Ising model on the compressed body-centred tetragonal lattice, with J₁, J₂, J₄, J₅ and J₆′

The infinite compressed body-centred tetragonal lattice consists of the integer points (x, y, z) with all three coordinates even or all odd, with metric R² = 2x² + 2y² + z². Each site has a spin σ = ±1, and H = Σ J σᵢσⱼ, counting each pair once, with couplings labelled by symmetry class.

class | R² | example | pairs per site
1 | 4 | (0,0,0) to (0,0,2) | 1
2 | 5 | (0,0,0) to (1,1,1) | 4
4 | 12 | (0,0,0) to (2,0,2) | 4
5 | 13 | (0,0,0) to (1,1,3) | 4
6′ | 16 | (0,0,0) to (0,0,4), Δz = ±4 | 1

Bound the ground-state energy per site, E₀, for (J₁, J₂, J₄, J₅, J₆′) = (4, 1, 1, 3, 1), (6, 4, −2, −1, 5), (4, 2, −1, 1, 1), (3, −1, −2, 2, 1) and (−6, −2, 2, 1, 1).

With spatial averages C = ⟨σᵢσⱼ⟩, the energy per site is E = J₁C₁ + 4J₂C₂ + 4J₄C₄ + 4J₅C₅ + J₆′C₆′. An inequality that holds in every state of a small cluster can be averaged over all the cluster's symmetry images. That makes it a linear constraint on these moments in any configuration, periodic or not. Below, a, b, c, … are the values on a cluster's sites, in order, and brackets give the classes of their pairs. Each step adds a constraint that the last optimum violates, and minimizes E again. The steps were picked from a wider search, with the final certificate known.

For (4, 1, 1, 3, 1), E = 4C₁ + 4C₂ + 4C₄ + 12C₅ + C₆′. Term by term, E ≥ −25 at the moments (C₁, C₂, C₄, C₅, C₆′) = (−1, −1, −1, −1, −1).
On the triangle a (0,0,−2), b (2,0,0), c (1,1,1) [bc in class 2; ab in 4; ac in 5], ⟨(a+b+c)²⟩ = 3 + 2C₂ + 2C₄ + 2C₅ ≥ 1, as the sum is odd, so L₁ = 1 + C₂ + C₄ + C₅ ≥ 0. It was −2 at the last optimum; now linear programming gives E ≥ −17 at (−1, −1, 1, −1, −1).
On the triangle a (0,0,0), b (1,1,1), c (0,0,4) [ab in 2; bc in 5; ac in 6′], (a+b+c)² ≥ 1 gives L₂ = 1 + C₂ + C₅ + C₆′ ≥ 0. It was −2, but (−1, 1, −1, −1, −1) still reaches −17.
On (0,0,0), (1,1,1), (0,0,2) [ac in 1; ab, bc in 2], (a−b+c)² ≥ 1 gives L₃ = 1 + C₁ − 2C₂ ≥ 0. It was −2; now E ≥ −16 at (−1, 0, 0, −1, 0).
On (0,0,−2), (0,0,0), (1,1,1) [ab in 1; bc in 2; ac in 5], (a+b+c)² ≥ 1 gives L₄ = 1 + C₁ + C₂ + C₅ ≥ 0. It was −1; now E ≥ −41/3 at (−1/3, 1/3, −1/3, −1, −1/3).
The certificate is E + 41/3 = 4L₁ + L₂ + (5/3)L₃ + (7/3)L₄ + (14/3)(1 + C₅), in which no term is negative. From above, a search of periodic cells suggests σ = −1 only where z ≡ 0, 1, 2 mod 6 (6-site cell). Per cell 4 of 6, 8 of 24, 16 of 24, 24 of 24 and 4 of 6 pairs are antiparallel, which matches the optimum, so E₀ = −41/3.
Relative to the ordering energy (a uniformly random configuration’s energy minus this one’s), 41/3, the gap went 83%, 24%, 24%, 17%, 0, and dropping one constraint reopens it to 20% (L₁), 4.9% (L₂), 24% (L₃) or 17% (L₄). For general couplings the multipliers are 4J₄ on L₁, J₆′ on L₂, (J₁ − 4J₂ + 4J₄ + J₆′)/3 on L₃, (2J₁ + 4J₂ − 4J₄ − J₆′)/3 on L₄ and (12J₅ − 2J₁ − 4J₂ − 8J₄ − 2J₆′)/3 on (1 + C₅). Varying J₂ alone, the proof holds for −3/4 ≤ J₂ ≤ 9/4. Above 9/4 the structure is beaten by σ = −1 only where x ≡ 0 mod 2 (2-site cell), with moments (1, −1, 1, −1, 1).

For (6, 4, −2, −1, 5), E = 6C₁ + 16C₂ − 8C₄ − 4C₅ + 5C₆′. With L₁ to L₄, E ≥ −39 at (−1, −1, 1, 1, −1).
On the sites of L₃, (a+b+c)² ≥ 1 gives L₅ = 1 + C₁ + 2C₂ ≥ 0. It was −2; now E ≥ −27 at (1, −1, 1, 1, −1).
On (0,0,−2), (2,0,0), (0,0,2) [ab, bc in 4; ac in 6′], (a−b+c)² ≥ 1 gives L₆ = 1 − 2C₄ + C₆′ ≥ 0. It was −2; now E ≥ −19 at (1, −1, 0, 1, −1).
On the sites of L₁, (b+c−a)² ≥ 1 gives L₇ = 1 + C₂ − C₄ − C₅ ≥ 0. It was −1; now E ≥ −15 at (−1, 0, 0, 1, −1).
The certificate is E + 15 = 6L₅ + 2L₆ + 4L₇ + 3(1 + C₆′). Take σ = −1 only where 3x − z ≡ 0, 2 mod 8 (4-site cell). Per cell 2 of 4, 12 of 16, 8 of 16, 4 of 16 and 4 of 4 pairs are antiparallel, and the moments are (0, −1/2, 0, 1/2, −1), so E₀ = −15.
Relative to the ordering energy, 15, the gap went 160%, 80%, 27%, 0, and dropping one constraint reopens it to 53% (L₅), 27% (L₆) or 27% (L₇). The simpler choice of σ = +1 only where z ≡ 0 mod 3 (3-site cell) has moments (−1/3, −1/3, −1/3, 1, −1/3), so the certificate's nonzero terms are L₆ = 4/3 and 1 + C₆′ = 2/3, and it lies 2·(4/3) + 3·(2/3) = 14/3 above the lower bound.

For (4, 2, −1, 1, 1), E = 4C₁ + 8C₂ − 4C₄ + 4C₅ + C₆′. With L₁ to L₇, E ≥ −11 at (1, −1, 1, −1, 1).
The certificate is E + 11 = L₂ + 3L₄ + L₅ + 2(1 + C₂) + 4(1 − C₄). Take σ = −1 only where x ≡ 0 mod 2 (2-site cell). Per cell 0 of 2, 8 of 8, 0 of 8, 8 of 8 and 0 of 2 pairs are antiparallel, which matches the optimum, so E₀ = −11.
As C₅ = −1 + L₄ − L₅ + (1 + C₂), and C₅ ≥ −1 always, any configuration within ε of E₀ has −1 ≤ C₅ ≤ −1 + (1/2)ε.

For (3, −1, −2, 2, 1), E = 3C₁ − 4C₂ − 8C₄ + 8C₅ + C₆′. With L₁ to L₇, E ≥ −52/3 at (−1/3, 1/3, 1, −1, 1).
On the sites of L₁, (a−b+c)² ≥ 1 gives L₈ = 1 − C₂ − C₄ + C₅ ≥ 0. It was −4/3; now E ≥ −10 at (−1, 0, 1, 0, 1).
The certificate is E + 10 = (1/2)L₃ + (5/2)L₄ + L₆ + (11/2)L₈ + (1/2)(1 − C₄). Take σ = −1 only where x + y + z ≡ 0, 1 mod 4 (4-site cell). Per cell 4 of 4, 8 of 16, 0 of 16, 8 of 16 and 0 of 4 pairs are antiparallel, which matches the optimum, so E₀ = −10.
Relative to the ordering energy, 10, the gap went 73%, 0, and dropping one constraint reopens it to 13% (L₄), 20% (L₆) or 73% (L₈). Dropping just L₃ costs nothing. For general couplings the multipliers are (J₁ − 2J₂ − 2J₅)/2 on L₃, (J₁ + 2J₂ + 2J₅)/2 on L₄, J₆′ on L₆, (6J₅ − J₁ − 2J₂)/2 on L₈ and (J₁ + 2J₂ − 8J₄ − 6J₅ − 4J₆′)/2 on (1 − C₄). Varying J₄ alone, the proof holds for J₄ ≤ −15/8.

For (−6, −2, 2, 1, 1), E = −6C₁ − 8C₂ + 8C₄ + 4C₅ + C₆′. With L₁ to L₈, E ≥ −27 at (1, 1, −1, −1, −1).
On the sites of L₄, (a−b+c)² ≥ 1 gives L₉ = 1 − C₁ − C₂ + C₅ ≥ 0. It was −2; now E ≥ −19 at (1, 1, −1, 1, −1).
On (0,0,0), (1,1,1), (2,0,2) [ab, bc in 2; ac in 4], (a−b+c)² ≥ 1 gives L₁₀ = 1 − 2C₂ + C₄ ≥ 0. It was −2; now E ≥ −15 at (1, 0, −1, 0, −1).
On (0,0,−2), (0,0,0), (0,0,2) [ab, bc in 1; ac in 6′], (a−b+c)² ≥ 1 gives L₁₁ = 1 − 2C₁ + C₆′ ≥ 0. It was −2; now E ≥ −13 at (1, 0, −1, 0, 1).
The certificate is E + 13 = 4L₉ + 2L₁₀ + L₁₁ + 6(1 + C₄). Take σ = −1 only where x − y ≡ 0 mod 4 (2-site cell). Per cell 0 of 2, 4 of 8, 8 of 8, 4 of 8 and 0 of 2 pairs are antiparallel, which matches the optimum, so E₀ = −13.
Relative to the ordering energy, 13, the gap went 108%, 46%, 15%, 0, and dropping one constraint reopens it to 10% (L₉), 31% (L₁₀) or 15% (L₁₁). The simpler choice of σ = +1 everywhere has moments (1, 1, 1, 1, 1), so the certificate's nonzero term is 1 + C₄ = 2, and it lies 6·2 = 12 above the lower bound.

The searches whose results were kept took 0.9 s.